Binary alloy on the A15 lattice, with V₁, V₂, V₃, V₇′, ε_A and ε_B

The infinite A15 lattice has sites (0,0,0), (2,2,2) of type A and (0,2,−1), (2,−1,0), (2,1,0), (0,2,1), (−1,0,2), (1,0,2) of type B, repeated with periods (4,0,0), (0,4,0) and (0,0,4), with metric R² = x² + y² + z². Each site has an occupation n = 0 or 1, and H = Σ V nᵢnⱼ, counting each pair once, with couplings labelled by symmetry class. A solute atom also costs ε_A on type A and ε_B on type B. A solute atom has n = 1, and a host atom n = 0.

class | R² | example | pairs per site
1 | 4 | (2,−1,0) to (2,1,0), B–B | 3/4
2 | 5 | (0,0,0) to (2,1,0), A–B | 3
3 | 6 | (2,1,0) to (0,2,1), B–B | 3
7′ | 16 | (0,0,0) to (4,0,0), A–A | 3/4

Bound the least energy per site E₀ at each concentration θ from 0 to 1, for (V₁, V₂, V₃, V₇′, ε_A, ε_B) = (20, 3, 16, −15, 0, 18), (6, 3, −1, 2, 0, 5), (−8, 7, 7, 2, 0, 7), (12, 9, 1, 1, 0, 5) and (5, 2, 1, −1, 1, 0).

With spatial averages θ = ⟨n⟩ and P = ⟨nᵢnⱼ⟩, the energy per site is E = (3/4)V₁P₁ + 3V₂P₂ + 3V₃P₃ + (3/4)V₇′P₇′ + (1/4)ε_A θ_A + (3/4)ε_B θ_B. An inequality that holds in every state of a small cluster can be averaged over all the cluster's symmetry images. That makes it a linear constraint on these moments in any configuration, periodic or not. Below, a, b, c, … are the values on a cluster's sites, in order, and brackets give the classes of their pairs. Coexisting domains of two structures attain the chord between their points (θ, E). Kanamori's method proves a chord to be E₀ by writing E minus the chord as a sum of nonnegative terms. Overall θ = (θ_A + 3θ_B)/4.

For (20, 3, 16, −15, 0, 18), E = (27/2)θ_B + 15P₁ + 9P₂ + 48P₃ − (45/4)P₇′. A search of periodic cells suggests these structures, with moments (θ_A, θ_B, P₁, P₂, P₃, P₇′):
I: the pure host; (0, 0, 0, 0, 0, 0); θ = 0, E = 0
II: solute atoms on type A and host atoms on type B; (1, 0, 0, 0, 0, 1); θ = 1/4, E = −45/4
III: solute atoms only at (1,0,−2), (2,2,−2), (−2,−1,0), (0,0,0), (4,0,0), (0,4,0), (2,5,0), (0,2,1), (2,−2,2), (3,0,2), (−2,2,2), (2,2,2), (0,−2,3), (0,0,4), with periods (4,4,4), (4,−4,4), (−4,4,4) (32-site cell, space group I-43d); (1, 1/4, 0, 1/4, 0, 1); θ = 7/16, E = −45/8
IV: solute atoms only where 3y + z ≡ 0, 1, 3, 4 mod 8 (16-site cell, space group P4₂/mnm); (1, 1/3, 1/6, 1/3, 0, 1); θ = 1/2, E = −5/4
V: host atoms only at (3,0,−2), (0,2,−1), (2,−1,0), (0,2,1), (3,0,2), (2,1,4), with periods (4,0,0), (0,4,4), (0,4,−4) (16-site cell, space group P-42₁m); (1, 1/2, 1/6, 1/2, 1/6, 1); θ = 5/8, E = 21/2
VI: host atoms only where 2x + y + z ≡ 1, 3 mod 8 (16-site cell, space group P4₂/mnm); (1, 2/3, 1/2, 2/3, 1/3, 1); θ = 3/4, E = 109/4
VII: host atoms only at (1,0,−2), (−2,−1,0), (2,5,0), (0,2,1), (3,0,2), (0,−2,3), with periods (4,4,4), (4,−4,4), (−4,4,4) (32-site cell, space group I-43d); (1, 3/4, 1/2, 3/4, 1/2, 1); θ = 13/16, E = 297/8
VIII: the pure solute; (1, 1, 1, 1, 1, 1); θ = 1, E = 297/4

On the pair a (0,0,0), b (4,0,0) [types AA; in class 7′], L₁ = ⟨b(1−a)⟩ = θ_A − P₇′ ≥ 0.
Chord I–II is exact, as E + 45θ = (45/4)L₁ + (189/4)θ_B + 15P₁ + 9P₂ + 48P₃ ≥ 0.
On (0,0,0), (2,1,0) [types AB; in class 2], L₂ = ⟨(1−a)(1−b)⟩ = 1 − θ_A − θ_B + P₂ ≥ 0.
Chord II–III is exact, as E − (30θ − 75/4) = (3/2)L₁ + 9L₂ + 15P₁ + 48P₃ + (39/4)(1 − P₇′) ≥ 0.
On the tetrahedron a (2,−1,0), b (2,1,0), c (1,0,2), d (3,0,2) [types BBBB; ab, cd in class 1; ac, ad, bc, bd in 3], the integer N = a+b+c+d has ⟨N⟩ = 4θ_B and ⟨N²⟩ = 4θ_B + 4P₁ + 8P₃, so (N−1)(N−2) ≥ 0 gives L₃ = 1 − 4θ_B + 2P₁ + 4P₃ ≥ 0.
Chord III–IV is exact, as E − (70θ − 145/4) = 9L₂ + (15/2)L₃ + (17/2)(1 − θ_A) + 18P₃ + (45/4)(1 − P₇′) ≥ 0.
On (2,1,0), (0,2,1), (1,0,2) [types BBB; all pairs in class 3], (a+b+c−1)(a+b+c−2) ≥ 0 gives L₄ = 1 − 3θ_B + 3P₃ ≥ 0.
Chord IV–V is exact, as E − (94θ − 193/4) = 9L₂ + (15/2)L₃ + 6L₄ + (29/2)(1 − θ_A) + (45/4)(1 − P₇′) ≥ 0.
On the sites of L₃, N = a+b+c+d has ⟨N⟩ = 4θ_B and ⟨N²⟩ = 4θ_B + 4P₁ + 8P₃, so (N−2)(N−3) ≥ 0 gives L₅ = 3 − 8θ_B + 2P₁ + 4P₃ ≥ 0.
Chord V–VI is exact, as E − (134θ − 293/4) = 9L₂ + 6L₄ + (15/2)L₅ + (49/2)(1 − θ_A) + (45/4)(1 − P₇′) ≥ 0.
On (2,1,0), (0,2,1) [types BB; in class 3], L₆ = ⟨(1−a)(1−b)⟩ = 1 − 2θ_B + P₃ ≥ 0.
Chord VI–VII is exact, as E − (158θ − 365/4) = 9L₂ + (15/2)L₅ + 18L₆ + (61/2)(1 − θ_A) + (45/4)(1 − P₇′) ≥ 0.
On (2,−1,0), (2,1,0) [types BB; in class 1], L₇ = ⟨(1−a)(1−b)⟩ = 1 − 2θ_B + P₁ ≥ 0.
Chord VII–VIII is exact, as E − (198θ − 495/4) = 9L₂ + 48L₆ + 15L₇ + (81/2)(1 − θ_A) + (45/4)(1 − P₇′) ≥ 0.

The formation energies E − (297/4)θ are −477/16 (II), −2439/64 (III), −307/8 (IV), −1149/32 (V), −455/16 (VI) and −1485/64 (VII). A linear program at fixed θ also bounds E₀, starting from the range that the one-site moments leave each term alone (Fréchet's inequalities). The table gives its bound at the θ of II, III, IV, V, VI and VII as larger clusters are admitted, and the worst gap there, relative to the 371/16 by which IV beats a random arrangement with the same θ, which has E = 351/16.

θ | 1/4 | 7/16 | 1/2 | 5/8 | 3/4 | 13/16 | gap
each term alone (Fréchet) | −45/4 | −45/8 | −15/4 | 0 | 99/4 | 297/8 | 45%
plus L on ≤ 3 sites | −45/4 | −45/8 | −15/4 | 8 | 99/4 | 297/8 | 11%
plus L on ≤ 4 sites | −45/4 | −45/8 | −5/4 | 21/2 | 109/4 | 297/8 | 0

For (6, 3, −1, 2, 0, 5), E = (15/4)θ_B + (9/2)P₁ + 9P₂ − 3P₃ + (3/2)P₇′. The candidates are:
I: θ = 0, E = 0
IX: solute atoms only where x + y + z ≡ 0, 6 mod 8 (16-site cell, space group F4₁32); (1/2, 0, 0, 0, 0, 0); θ = 1/8, E = 0
X: solute atoms only where x + y − z ≡ 3 mod 4 (8-site cell, space group R32); (0, 1/2, 0, 0, 1/4, 0); θ = 3/8, E = 9/8
XI: host atoms on type A and solute atoms on type B; (0, 1, 1, 0, 1, 0); θ = 3/4, E = 21/4
XII: host atoms only where x + y + z ≡ 0, 6 mod 8 (16-site cell, space group F4₁32); (1/2, 1, 1, 1/2, 1, 0); θ = 7/8, E = 39/4
VIII: θ = 1, E = 63/4

On (2,−1,0), (2,1,0), (1,0,2) [types BBB; ab in 1; ac, bc in 3], (a+b−c)(a+b−c−1) ≥ 0 gives L₈ = θ_B + P₁ − 2P₃ ≥ 0.
Chord I–IX is exact, as E = (3/2)L₈ + (9/4)θ_B + 3P₁ + 9P₂ + (3/2)P₇′ ≥ 0.
On the rhombus a (2,−1,0), b (0,0,0), c (4,0,0), d (2,1,0) [types BAAB; ad in 1; ab, ac, bd, cd in 2; bc in 7′], N = a+b+c+d has ⟨N⟩ = 2θ_A + 2θ_B and ⟨N²⟩ = 2θ_A + 2θ_B + 2P₁ + 8P₂ + 2P₇′, so (N−1)(N−2) ≥ 0 gives L₉ = 1 − 2θ_A − 2θ_B + P₁ + 4P₂ + P₇′ ≥ 0.
Chord IX–X is exact, as E − ((9/2)θ − 9/16) = (3/2)L₈ + (9/16)L₉ + (39/16)P₁ + (27/4)P₂ + (15/16)P₇′ ≥ 0.
Chord X–XI is exact, as E − (11θ − 3) = (13/8)L₇ + (3/2)L₈ + (11/8)L₉ + (7/2)P₂ + (1/8)P₇′ ≥ 0.
Chord XI–XII is exact, as E − (36θ − 87/4) = 9L₂ + (9/2)L₇ + (21/4)(1 − θ_B) + 3(1 − P₃) + (3/2)P₇′ ≥ 0.
On the sites of L₁, L₁₀ = ⟨(1−a)(1−b)⟩ = 1 − 2θ_A + P₇′ ≥ 0.
Chord XII–VIII is exact, as E − (48θ − 129/4) = 9L₂ + (9/2)L₇ + (3/2)L₁₀ + (57/4)(1 − θ_B) + 3(1 − P₃) ≥ 0.
The formation energies E − (63/4)θ are −63/32 (IX), −153/32 (X), −105/16 (XI) and −129/32 (XII).

For (−8, 7, 7, 2, 0, 7), E = (21/4)θ_B − 6P₁ + 21P₂ + 21P₃ + (3/2)P₇′. The candidates are:
I: θ = 0, E = 0
XIII: solute atoms only where y ≡ 1 mod 2 (8-site cell, space group P4₂/mmc); (0, 1/3, 1/3, 0, 0, 0); θ = 1/4, E = −1/4
XIV: solute atoms only where y + z ≡ 1 mod 2 (8-site cell, space group P4₂/mmc); (0, 2/3, 2/3, 0, 1/3, 0); θ = 1/2, E = 13/2
XI: θ = 3/4, E = 81/4
XII: θ = 7/8, E = 123/4
VIII: θ = 1, E = 171/4

On the sites of L₇, L₁₁ = ⟨a(1−b)⟩ = θ_B − P₁ ≥ 0.
Chord I–XIII is exact, as E + θ = 6L₁₁ + (1/4)θ_A + 21P₂ + 21P₃ + (3/2)P₇′ ≥ 0.
On the tetrahedron a (0,0,0), b (2,1,0), c (0,2,1), d (1,0,2) [types ABBB; ab, ac, ad in 2; bc, bd, cd in 3], N = a+b+c+d has ⟨N⟩ = θ_A + 3θ_B and ⟨N²⟩ = θ_A + 3θ_B + 6P₂ + 6P₃, so (N−1)(N−2) ≥ 0 gives L₁₂ = 1 − θ_A − 3θ_B + 3P₂ + 3P₃ ≥ 0.
Chord XIII–XIV is exact, as E − (27θ − 7) = (1/4)L₄ + 6L₁₁ + (27/4)L₁₂ + (3/4)P₂ + (3/2)P₇′ ≥ 0.
On the sites of L₁₂, N = a+b+c+d has ⟨N⟩ = θ_A + 3θ_B and ⟨N²⟩ = θ_A + 3θ_B + 6P₂ + 6P₃, so (N−2)(N−3) ≥ 0 gives L₁₃ = 3 − 2θ_A − 6θ_B + 3P₂ + 3P₃ ≥ 0.
Chord XIV–XI is exact, as E − (55θ − 21) = 6L₁₁ + 7L₁₃ + (1/4)θ_A + (3/2)P₇′ ≥ 0.
Chord XI–XII is exact, as E − (84θ − 171/4) = 21L₂ + 21L₆ + (21/4)L₁₁ + (3/4)(1 − P₁) + (3/2)P₇′ ≥ 0.
Chord XII–VIII is exact, as E − (96θ − 213/4) = 21L₂ + 21L₆ + (3/2)L₁₀ + (15/4)(1 − θ_B) + 6(1 − P₁) ≥ 0.
The formation energies E − (171/4)θ are −175/16 (XIII), −119/8 (XIV), −189/16 (XI) and −213/32 (XII).

For (12, 9, 1, 1, 0, 5), E = (15/4)θ_B + 9P₁ + 27P₂ + 3P₃ + (3/4)P₇′. The candidates are:
I: θ = 0, E = 0
IX: θ = 1/8, E = 0
II: θ = 1/4, E = 3/4
X: θ = 3/8, E = 21/8
XV: host atoms only at (−1,0,−2), (2,2,−2), (2,−1,0), (0,0,0), (4,0,0), (0,4,0), (0,2,1), (2,−2,2), (5,0,2), (−2,2,2), (2,2,2), (0,−2,3), (0,0,4), (2,1,4), with periods (4,4,4), (4,−4,4), (−4,4,4) (32-site cell, space group I-43d); (0, 3/4, 1/2, 0, 1/2, 0); θ = 9/16, E = 141/16
XI: θ = 3/4, E = 63/4
XII: θ = 7/8, E = 117/4
VIII: θ = 1, E = 87/2

Chord I–IX is exact, as E = (15/4)θ_B + 9P₁ + 27P₂ + 3P₃ + (3/4)P₇′ ≥ 0.
Chord IX–II is exact, as E − (6θ − 3/4) = (3/8)L₉ + (3/8)L₁₀ + (69/8)P₁ + (51/2)P₂ + 3P₃ ≥ 0.
On the tetrahedron a (2,−1,0), b (0,0,0), c (2,1,0), d (1,0,2) [types BABB; ac in 1; ab, bc, bd in 2; ad, cd in 3], N = a+b+c+d has ⟨N⟩ = θ_A + 3θ_B and ⟨N²⟩ = θ_A + 3θ_B + 2P₁ + 6P₂ + 4P₃, so (N−1)(N−2) ≥ 0 gives L₁₄ = 1 − θ_A − 3θ_B + P₁ + 3P₂ + 2P₃ ≥ 0.
Chord II–X is exact, as E − (15θ − 3) = (3/4)L₁ + (3/2)L₉ + (3/2)L₁₄ + 6P₁ + (33/2)P₂ ≥ 0.
On (2,−1,0), (0,0,0), (2,1,0) [types BAB; ac in 1; ab, bc in 2], (a+b+c−1)(a+b+c−2) ≥ 0 gives L₁₅ = 1 − θ_A − 2θ_B + P₁ + 2P₂ ≥ 0.
Chord X–XV is exact, as E − (33θ − 39/4) = (21/4)L₁ + (3/4)L₅ + 6L₉ + (3/2)L₁₅ ≥ 0.
Chord XV–XI is exact, as E − (37θ − 12) = (19/4)L₁ + (5/2)L₇ + (11/2)L₉ + L₁₃ + L₁₅ ≥ 0.
Chord XI–XII is exact, as E − (108θ − 261/4) = 27L₂ + 3L₆ + 9L₇ + (105/4)(1 − θ_B) + (3/4)P₇′ ≥ 0.
Chord XII–VIII is exact, as E − (114θ − 141/2) = 27L₂ + 3L₆ + 9L₇ + (3/4)L₁₀ + (123/4)(1 − θ_B) ≥ 0.
The formation energies E − (87/2)θ are −87/16 (IX), −81/8 (II), −219/16 (X), −501/32 (XV), −135/8 (XI) and −141/16 (XII).

For (5, 2, 1, −1, 1, 0), E = (1/4)θ_A + (15/4)P₁ + 6P₂ + 3P₃ − (3/4)P₇′. The candidates are:
I: θ = 0, E = 0
II: θ = 1/4, E = −1/2
III: θ = 7/16, E = 1
XVI: host atoms only where x + y + z ≡ 1 mod 4 (8-site cell, space group R32); (1, 1/2, 0, 1/2, 1/4, 1); θ = 5/8, E = 13/4
VII: θ = 13/16, E = 59/8
VIII: θ = 1, E = 49/4

Chord I–II is exact, as E + 2θ = (3/4)L₁ + (3/2)θ_B + (15/4)P₁ + 6P₂ + 3P₃ ≥ 0.
Chord II–III is exact, as E − (8θ − 5/2) = (3/4)L₁ + L₁₂ + (3/2)L₁₅ + (9/4)P₁ ≥ 0.
On a (2,−1,0), b (0,0,0), c (2,1,0), d (1,0,2), e (3,0,2) [types BABBB], add these lines, whose means follow the arrows:
  −2b → −2θ_A
  −e − 2(a + c + d) → −7θ_B
  ac + de → 2P₁
  ab + bc + bd → 3P₂
  ad + ae + cd + ce → 4P₃
Over 2⁵ states the least sum is −3, so L₁₆ = 3 − 2θ_A − 7θ_B + 2P₁ + 3P₂ + 4P₃ ≥ 0.
Chord III–XVI is exact, as E − (12θ − 17/4) = (3/4)L₁ + (3/4)L₂ + (1/2)L₃ + (9/4)L₁₅ + (1/4)L₁₆ ≥ 0.
Chord XVI–VII is exact, as E − (22θ − 21/2) = (3/4)L₁ + 6L₂ + (3/4)L₅ + (9/4)L₇ ≥ 0.
Chord VII–VIII is exact, as E − (26θ − 55/4) = 6L₂ + 3L₆ + (15/4)L₇ + (1/4)(1 − θ_A) + (3/4)(1 − P₇′) ≥ 0.
The formation energies E − (49/4)θ are −57/16 (II), −279/64 (III), −141/32 (XVI) and −165/64 (VII).

The searches whose results were kept took 1 s.